SU(2) electrons at fillings 1/3, 4/5 and 5/3 of the lowest Landau level, above a metal gate

Electrons with two degenerate flavours on the infinite plane are confined to the lowest Landau level, with ν particles per flux quantum. Lengths are in magnetic lengths ℓ, and energies in e²/ℓ. A metal plane at distance 3 gives each charge an opposite image. The pair potential is v(r) = 1/r − 1/√(r² + 36), with transform v̂(k) = 2π(1 − exp(−6k))/k. We bound ε, the least interaction energy per particle less the uniform mean field, over all flavour states, in this projected model.

Bounds are rounded outwards: lower ones and their terms down, and upper ones (the trial states' energies) up. Gaps and percentages come from the printed numbers.

The guiding centres Rⱼ have a structure factor s = ⟨|Σⱼ exp(ik·Rⱼ)|²⟩/N ≥ 0, averaged over angles and without the mean density's peak. Write x = k² and [f] = ∫s f exp(−x/2) dx. A particle has on average aₘ = 2ν − 2(−1)ᵐ + [Lₘ] ≥ 0 partners of relative angular momentum m, with Laguerre's Lₘ(x). Swapping a pair's flavours gives −(−1)ᵐ, so the SU(2) generators' structure factor, also nonnegative, has moments [Lₘ]′ = 3 − (3/2)aₘ for even m and −3 + (1/2)aₘ for odd m. Pairs of holes can't be negative in number either, so aₘ ≥ 12 − 12/ν for odd m and 4 − 4/ν for even m. With U = v̂/(4π), ε = ε₀ + [U]/2, where ε₀ = −½∫U exp(−x/2) dx = −0.54547, rounded down. Since s ≥ 0, any W ≤ U has [W] ≤ [U], and any Y ≥ 0 has [Y] ≥ 0. A certificate is a W whose moment the constraints bound from below. Interval arithmetic proves each inequality for all x > 0.

ν = 1/3.
W = 0.38L₀ + 0.05L₁ = 0.43 − 0.05x ≤ U

x | 0.5 | 1 | 2 | 3 | 4 | 7 | 10 | 15
U | 0.6969 | 0.4988 | 0.3535 | 0.2887 | 0.2500 | 0.1890 | 0.1581 | 0.1291
W | 0.4050 | 0.3800 | 0.3300 | 0.2800 | 0.2300 | 0.0800 | −0.0700 | −0.3200

So [W] = 0.66 − 0.86ν + 0.38a₀ + 0.05a₁, and ε ≥ −0.54547 + 0.18666 = −0.35881.

ν = 4/5.
W = 0.219L₀ − 0.0005L₁ − 0.003L₂ = 0.2155 + 0.0065x − 0.003x²/2 ≤ U
Y = 0.002L₀ − 0.001L₁ + 0.002L₂ = 0.003 − 0.003x + 0.002x²/2 ≥ 0

x | 0.5 | 1 | 1.8 | 4 | 6.9 | 10 | 15
U | 0.6969 | 0.4988 | 0.3726 | 0.2500 | 0.1903 | 0.1581 | 0.1291
W | 0.2184 | 0.2205 | 0.2223 | 0.2175 | 0.1889 | 0.1305 | −0.0245
Y | 0.0018 | 0.0010 | 0.0008 | 0.0070 | 0.0299 | 0.0730 | 0.1830

So [W] − [Y]′ = 0.418 − 0.431ν + 0.222a₀, and ε ≥ −0.54547 + 0.03660 = −0.50887.

ν = 5/3.
W = 0.3845L₀ + 0.049L₁ = 0.4335 − 0.049x ≤ U
Y = 0.001L₀ ≥ 0

x | 0.5 | 1 | 2 | 3 | 4 | 7 | 10 | 15
U | 0.6969 | 0.4988 | 0.3535 | 0.2887 | 0.2500 | 0.1890 | 0.1581 | 0.1291
W | 0.4090 | 0.3845 | 0.3355 | 0.2865 | 0.2375 | 0.0905 | −0.0565 | −0.3015
Y | 0.0010 | 0.0010 | 0.0010 | 0.0010 | 0.0010 | 0.0010 | 0.0010 | 0.0010

So [W] − [Y]′ = 0.0758 + 0.386(a₀ − 8/5) + 0.049(a₁ − 24/5), and ε ≥ −0.54547 + 0.03790 = −0.50757.

Upper bounds come from Hartree–Fock states with full flavours and one partly filled. Uniform occupation f of a flavour gives its particles fε₀. One crystal that converged poorly is left out.

State | ν = 1/3 | ν = 4/5 | ν = 5/3
uniform occupation | −0.1818 | −0.4363 | −0.4727
stripes | −0.2854 (period 4.3) | −0.4620 (period 4.9) | −0.4934 (period 4.3)
triangular Wigner crystal | −0.3091 | −0.4697 (of holes) | −0.4982 (of holes)
triangular crystal of 2-particle bubbles | −0.2731 | – | −0.4909 (of holes)

Optimized lower bounds follow, first from the pair constraints up to a given m, and last with one group of them left out.

Constraints | ν = 1/3 | ν = 4/5 | ν = 5/3 | Time
s ≥ 0 alone | −0.5455 | −0.5455 | −0.5455 | –
m ≤ 1 | −0.3531 | −0.5139 | −0.5070 | 0.04 s
m ≤ 3 | −0.3430 | −0.5074 | −0.5050 | 0.05 s
m ≤ 5 | −0.3430 | −0.5066 | −0.5050 | 0.07 s
m ≤ 7 | −0.3430 | −0.5060 | −0.5050 | 0.09 s
m ≤ 11 | −0.3427 | −0.5057 | −0.5050 | 0.2 s
m ≤ 15 | −0.3427 | −0.5057 | −0.5049 | 0.2 s
m ≤ 19 | −0.3427 | −0.5057 | −0.5049 | 0.3 s
m ≤ 19 without aₘ ≥ 0 | −0.5455 | −0.5455 | −0.5049 | –
m ≤ 19 without the flavour channel | −0.3427 | −0.5080 | −0.5049 | –
m ≤ 19 without hole pairs | – | – | −0.5455 | –

With gaps relative to the best trial energy:
At ν = 1/3, −0.3427 ≤ ε ≤ −0.3091 (11%); at maximal polarization, the pair constraints of the one partly filled flavour give ε ≥ −0.3416.
At ν = 4/5, −0.5057 ≤ ε ≤ −0.4697 (7.7%); at maximal polarization, the pair constraints of the one partly filled flavour give ε ≥ −0.4731.
At ν = 5/3, −0.5049 ≤ ε ≤ −0.4982 (1.3%); at maximal polarization, the pair constraints of the one partly filled flavour give ε ≥ −0.5047.

The first amplitudes at the relaxations' optima are uncertified, and 0 means under 0.0005.

m | 0 | 1 | 2 | 3 | 4 | 5 | 6 | 7
pseudopotential Vₘ | 0.728 | 0.292 | 0.187 | 0.137 | 0.107 | 0.0878 | 0.0737 | 0.0632
ν = 1/3: aₘ with pair constraints | 0 | 0 | 0 | 0 | 0.49 | 5.36 | 0.12 | 0
in the best trial state | 0 | 0.28 | 0 | 1.40 | 0 | 2.08 | 0 | 1.52
ν = 4/5: aₘ with pair constraints | 0 | 1.45 | 3.24 | 2.08 | 0 | 0.22 | 0 | 6.85
in the best trial state | 0 | 3.00 | 0 | 3.04 | 0 | 3.18 | 0 | 3.35
ν = 5/3: aₘ with pair constraints | 1.60 | 4.80 | 1.60 | 4.80 | 1.70 | 5.87 | 1.62 | 4.80